The magnetization curve of the spin-½ Heisenberg sawtooth chain

Each cell n ∈ ℤ has spins aₙ and bₙ of length ½ (ħ = 1), and

H = H₀ − h Sᶻ_total, with H₀ = Σₙ [aₙ·bₙ + bₙ·aₙ₊₁ + aₙ·aₙ₊₁].

Bound M, the ground state's Sᶻ per cell, for h ≥ 0.

Bounds on energies, M and h are rounded outwards (lower ones down, upper ones up). Widths come from the printed bounds.

Let e(h) be the ground-state energy per cell. At h = 1.75, the translates of

K = 0.46 a₁·b₁ + 0.54 a₂·b₂ + 0.54 b₁·a₂ + 0.46 b₂·a₃ + 0.5 a₁·a₂ + 0.5 a₂·a₃ − 0.38 aᶻ₁ − 0.99 aᶻ₂ − 0.38 aᶻ₃ − 0.875 bᶻ₁ − 0.875 bᶻ₂

add up to H. The lowest sectors of K begin at −0.749 for total Sᶻ = −½ (10 states), −1.452 for ½ (10), −1.445 for 3/2 (5) and −1 for 5/2 (1). So e(1.75) ≥ −1.452.

Below, L ≤ e comes in the same way from clusters of up to eleven spins, with optimized weights. These are separate certificates, which are not printed, and L(1.75) = −1.404 improves on the bound from K. A matrix-product state with ⟨H₀⟩ ≤ ε and magnetization m (both rounded safely) gives e ≤ U = ε − hm, rounded up. Reversing all spins shows that M ≥ 0 for h > 0. A ground state at h is a trial state at h′, so (h′ − h)M ≤ U(h) − L(h′), and the best h′ on each side gives the last column. A cluster certificate proves M = 1 for h > 3.001.

h | ε | m | U | L | proved M
0 | −0.74999 | 0 | −0.74999 | −0.75001 | within ±0.032
0.25 | −0.7338 | 0.0703 | −0.7513 | −0.7578 | 0.005 to 0.27
0.5 | −0.649 | 0.3087 | −0.8033 | −0.817 | 0.18 to 0.44
0.75 | −0.583 | 0.4163 | −0.8952 | −0.911 | 0.31 to 0.51
1 | −0.5084 | 0.5 | −1.0084 | −1.026 | 0.38 to 0.53
1.25 | −0.5084 | 0.5 | −1.1334 | −1.149 | 0.444 to 0.542
1.5 | −0.5084 | 0.5 | −1.2584 | −1.274 | 0.46 to 0.58
1.75 | −0.4298 | 0.5483 | −1.3893 | −1.404 | 0.48 to 0.63
2 | −0.346 | 0.5929 | −1.5318 | −1.546 | 0.51 to 0.67
2.25 | −0.2416 | 0.642 | −1.6861 | −1.7 | 0.56 to 0.72
2.5 | −0.103 | 0.7003 | −1.8537 | −1.866 | 0.61 to 0.77
2.75 | 0.1039 | 0.7788 | −2.0378 | −2.0447 | 0.68 to 0.85
3 | 0.75001 | 1 | −2.24999 | −2.25001 | 0.82 to 1
3.25 | 0.75 | 1 | −2.5 | −2.5 | 1

The trial states stay at m ≈ 1/2 (1/2 of saturation) from h = 1 to 1.5, but with U − L up to 0.0176 there, M is held only loosely. The trial state at h = 1 has, averaged over n, ⟨aᶻₙ⟩ = 0.049, ⟨bᶻₙ⟩ = 0.451, ⟨aₙ·bₙ⟩ = −0.070, ⟨bₙ·aₙ₊₁⟩ = −0.070 and ⟨aₙ·aₙ₊₁⟩ = −0.369.

At h = 1.25, the rows 0.75 and 1.75 give (−0.911 + 1.1334)/0.5 ≤ M ≤ (−1.1334 + 1.404)/0.5. That interval depends on the cluster (a run of sites in the order a₁, b₁, a₂, …) as follows. The row a₁…a₃ beats the −1.452 of K on the same cluster, because K has simple weights in place of the optimal ones.

best of up to three clusters of each length, by the sum of both L | L(0.75) | L(1.75) | M(1.25) | width, as a part of saturation | time
a₁b₁a₂ | −1.12501 | −1.62501 | 0.01 to 0.99 | 98% | 0.02 s
a₁…b₂ | −1.12501 | −1.62501 | 0.01 to 0.99 | 98% | 0.04 s
a₁…a₃ | −0.951 | −1.447 | 0.36 to 0.63 | 27% | 0.06 s
a₁…b₃ | −0.951 | −1.447 | 0.36 to 0.63 | 27% | 0.08 s
a₁…a₄ | −0.929 | −1.423 | 0.40 to 0.58 | 18% | 0.08 s
a₁…b₄ | −0.928 | −1.423 | 0.41 to 0.58 | 17% | 0.2 s
a₁…a₅ | −0.917 | −1.412 | 0.43 to 0.56 | 13% | 0.5 s
a₁…b₅ | −0.917 | −1.412 | 0.43 to 0.56 | 13% | 1 s
first table (up to 11 spins) | −0.911 | −1.404 | 0.444 to 0.542 | 9.8% | 2 s

The rounded table can't prove an exactly flat plateau, but it limits how wide one can be. A state of magnetization M has ⟨H₀⟩ ≥ L + hM for every row of the first table. To be a ground state it must lie at or below every trial energy, which is possible only between the fields listed here for chosen values of M.

M | ⟨H₀⟩ ≥ | lowest h | highest h
0 | −0.75001 | 0 | (−0.7338 + 0.75001)/0.0703 ≤ 0.24
1/2 | −0.524 | (−0.524 + 0.583)/(0.5 − 0.4163) ≥ 0.70 | (−0.346 + 0.524)/(0.5929 − 0.5) ≤ 1.92